Building a superpotential for the smeared Cornell potential for bottom–charm mesons, one function at a time

In the continuum in three dimensions, H = −0.4∇² + V(r), in GeV and GeV⁻¹, for a reduced mass of 1.25, with V(r) = −0.6 erf(0.5r)/r + 0.18r. Bound the lowest level E with ℓ = 0 and with ℓ = 1 by factorizing H. Errors are relative to the kinetic energy.

Bounds are rounded outwards (lower ones down, upper ones up). Errors come from the printed numbers, unless stated otherwise.

For ℓ = 0 and any φ(r), let A = d/dr − 1/r + φ. On reduced radial functions H = 0.4A†A + L, where L = V + 0.4(φ′ + 2φ/r − φ²), so E ≥ inf L (Barta), as A†A ≥ 0. If the solution of Au = 0 has a finite norm and energy, it gives the upper bound ⟨L⟩. Maximizing inf L is a convex problem. Of 32 candidate terms, each step adds the one that does best and can be rounded and proved in interval arithmetic, with near ties going to the shorter formula. A few of the others, picked by rank, are compared with it, using unrounded and uncertified optima. The tables give each step's bounds, L at a few radii, and the time to round and prove the lower bound. Errors are measured from the middle of the node count's interval.

1. Alone, r e^(−0.2r) leaves an error of 9.3%. Using r/√(4 + r²) instead would make it 1.7 times as large, and using √r instead would make it 2.1 times as large. With φ = 0.55r e^(−0.2r), L = 0.18r − 0.6 erf(0.5r)/r + 0.66e^(−0.2r) − 0.044r e^(−0.2r) − 0.121r²e^(−0.4r) ≥ 0.272, tightest at r ≈ 1.9.
2. Adding r e^(−0.25r²) removes 76% of the error. That gain would be 94% as large with r/(4 + r²), under 1% with e^(−r) and under 1% with a constant. With φ = 0.604r e^(−0.2r) − 0.073r e^(−0.25r²), L = 0.18r − 0.6 erf(0.5r)/r + 0.7248e^(−0.2r) − 0.04832r e^(−0.2r) − 0.1459264r²e^(−0.4r) − 0.0876e^(−0.25r²) + 0.0146r²e^(−0.25r²) + 0.0352736r²e^(−0.05r(4 + 5r)) − 0.0021316r²e^(−0.5r²) ≥ 0.2875, tightest at r ≈ 2.5.
3. Adding r e^(−0.04r²) removes 21% of the error. That gain would be 42% as large with r/√(25 + r²), under 1% with e^(−r) and under 1% with a constant. With φ = 0.8r e^(−0.2r) − 0.1r e^(−0.25r²) − 0.138r e^(−0.04r²), φ′ = 0.16(5 − r)e^(−0.2r) + 0.05(r² − 2)e^(−0.25r²) + 0.00552(2r² − 25)e^(−0.04r²) and L ≥ 0.2885, tightest at r ≈ 1.2 and 2.7.
4. Adding r/(1 + r²) removes 91% of the error. That gain would be 95% as large with r/√(25 + r²). With φ = 1.176r e^(−0.2r) − 0.091r e^(−0.25r²) − 0.40796r e^(−0.04r²) − 0.1171r/(1 + r²), φ′ = 0.2352(5 − r)e^(−0.2r) + 0.0455(r² − 2)e^(−0.25r²) + 0.0163184(2r² − 25)e^(−0.04r²) + 0.1171(1 + r)(r − 1)/(1 + r²)² and L ≥ 0.29202, tightest at r ≈ 1.6 and 2.9.
5. Adding r/√(25 + r²) removes 40% of the error. That gain would be 75% as large with r e^(−0.5r). With φ = 0.7r e^(−0.2r) − 0.039r e^(−0.25r²) − 0.245r e^(−0.04r²) − 0.0402r/(1 + r²) + 0.7842r/√(25 + r²), φ′ = 0.14(5 − r)e^(−0.2r) + 0.0195(r² − 2)e^(−0.25r²) + 0.0098(2r² − 25)e^(−0.04r²) + 0.0402(1 + r)(r − 1)/(1 + r²)² + 19.605/(25 + r²)^(3/2) and L ≥ 0.29215, tightest at r ≈ 1.6 and 3.3.

A validated node count gives 0.292348168 < E < 0.292348169, with a kinetic energy near 0.219.
step | lower | error | upper | error | L(0.3) | L(1) | L(1.8) | L(2.7) | L(4) | time
1 | 0.272 | 9.3% | u ∉ L² | – | 0.317 | 0.291 | 0.273 | 0.292 | 0.397 | 20 ms
2 | 0.2875 | 2.2% | u ∉ L² | – | 0.2937 | 0.2881 | 0.2894 | 0.2882 | 0.3454 | 50 ms
3 | 0.2885 | 1.8% | u ∉ L² | – | 0.3142 | 0.2895 | 0.2907 | 0.2885 | 0.3213 | 70 ms
4 | 0.29202 | 0.15% | u ∉ L² | – | 0.29767 | 0.29259 | 0.29210 | 0.29207 | 0.29361 | 0.1 s
5 | 0.29215 | 0.090% | 0.29234844 | 0.00012% | 0.29290 | 0.29257 | 0.29221 | 0.29231 | 0.29250 | 0.1 s

Refitting without one term multiplies the final unrounded error by 13 (r e^(−0.2r)), 7.7 (r e^(−0.25r²)), 12 (r e^(−0.04r²)), 2.6 (r/(1 + r²)) and 1.7 (r/√(25 + r²)). At step 5 the dual optimum (uncertified), the lowest-energy distribution that these terms can't rule out, puts probabilities 0.101, 0.661 and 0.238 at r ≈ 0.458, 1.58 and 3.23. Its ⟨r⟩ ≈ 1.86 and ⟨V⟩ ≈ 0.0731 compare with the true 1.86 and 0.0731.

For ℓ = 1, L = V + 0.4(φ′ + 4φ/r − φ²).

1. Alone, √r leaves an error of 9.2%. Using r e^(−0.2r) instead would make it 1.1 times as large, and using r/(25 + r²) instead would make it 1.3 times as large. With φ = 0.55√r, L = 0.99/√r + 0.059r − 0.6 erf(0.5r)/r ≥ 0.551, tightest at r ≈ 2.6. Here u = r² exp(−11r^(3/2)/30).
2. Adding r e^(−0.1r) removes 95% of the error. That gain would be 98% as large with r/√(25 + r²). With φ = 0.08√r + 0.3612r e^(−0.1r), L = 0.144/√r + 0.17744r − 0.6 erf(0.5r)/r + 0.7224e^(−0.1r) − 0.014448r e^(−0.1r) − 0.0231168r^(3/2) e^(−0.1r) − 0.052186176r²e^(−0.2r) ≥ 0.5781, tightest at r ≈ 1.8 and 3.5. Here u = r² exp(−4r^(3/2)/75 + 36.12e^(−0.1r) + 3.612r e^(−0.1r)).
3. Adding r e^(−0.25r²) removes 49% of the error. That gain would be 71% as large with r/(0.25 + r²). With φ = 0.02√r + 0.4055r e^(−0.1r) + 0.014r e^(−0.25r²), φ′ = 0.01/√r + 0.04055(10 − r)e^(−0.1r) + 0.007(2 − r²)e^(−0.25r²) and L ≥ 0.57879, tightest at r ≈ 1.9 and 3.5.

A validated node count gives 0.5795219 < E < 0.5795220, with a kinetic energy near 0.310.
step | lower | error | upper | error | L(0.8) | L(1.7) | L(2.6) | L(3.7) | L(6) | time
1 | 0.551 | 9.2% | 0.5814 | 0.61% | 0.833 | 0.588 | 0.552 | 0.572 | 0.658 | 10 ms
2 | 0.5781 | 0.46% | 0.579554 | 0.010% | 0.5941 | 0.5783 | 0.5787 | 0.5782 | 0.6200 | 30 ms
3 | 0.57879 | 0.24% | 0.579553 | 0.010% | 0.57921 | 0.57886 | 0.57898 | 0.57884 | 0.6199 | 50 ms

At step 3 the dual optimum (uncertified), the lowest-energy distribution that these terms can't rule out, puts probabilities 0.03, 0.48 and 0.49 at r ≈ 0.70, 2.0 and 3.5. Its ⟨r⟩ ≈ 2.70 and ⟨V⟩ ≈ 0.271 compare with the true 2.69 and 0.269.

These factorizations alone put the excitation energy between 0.28644 and 0.28741.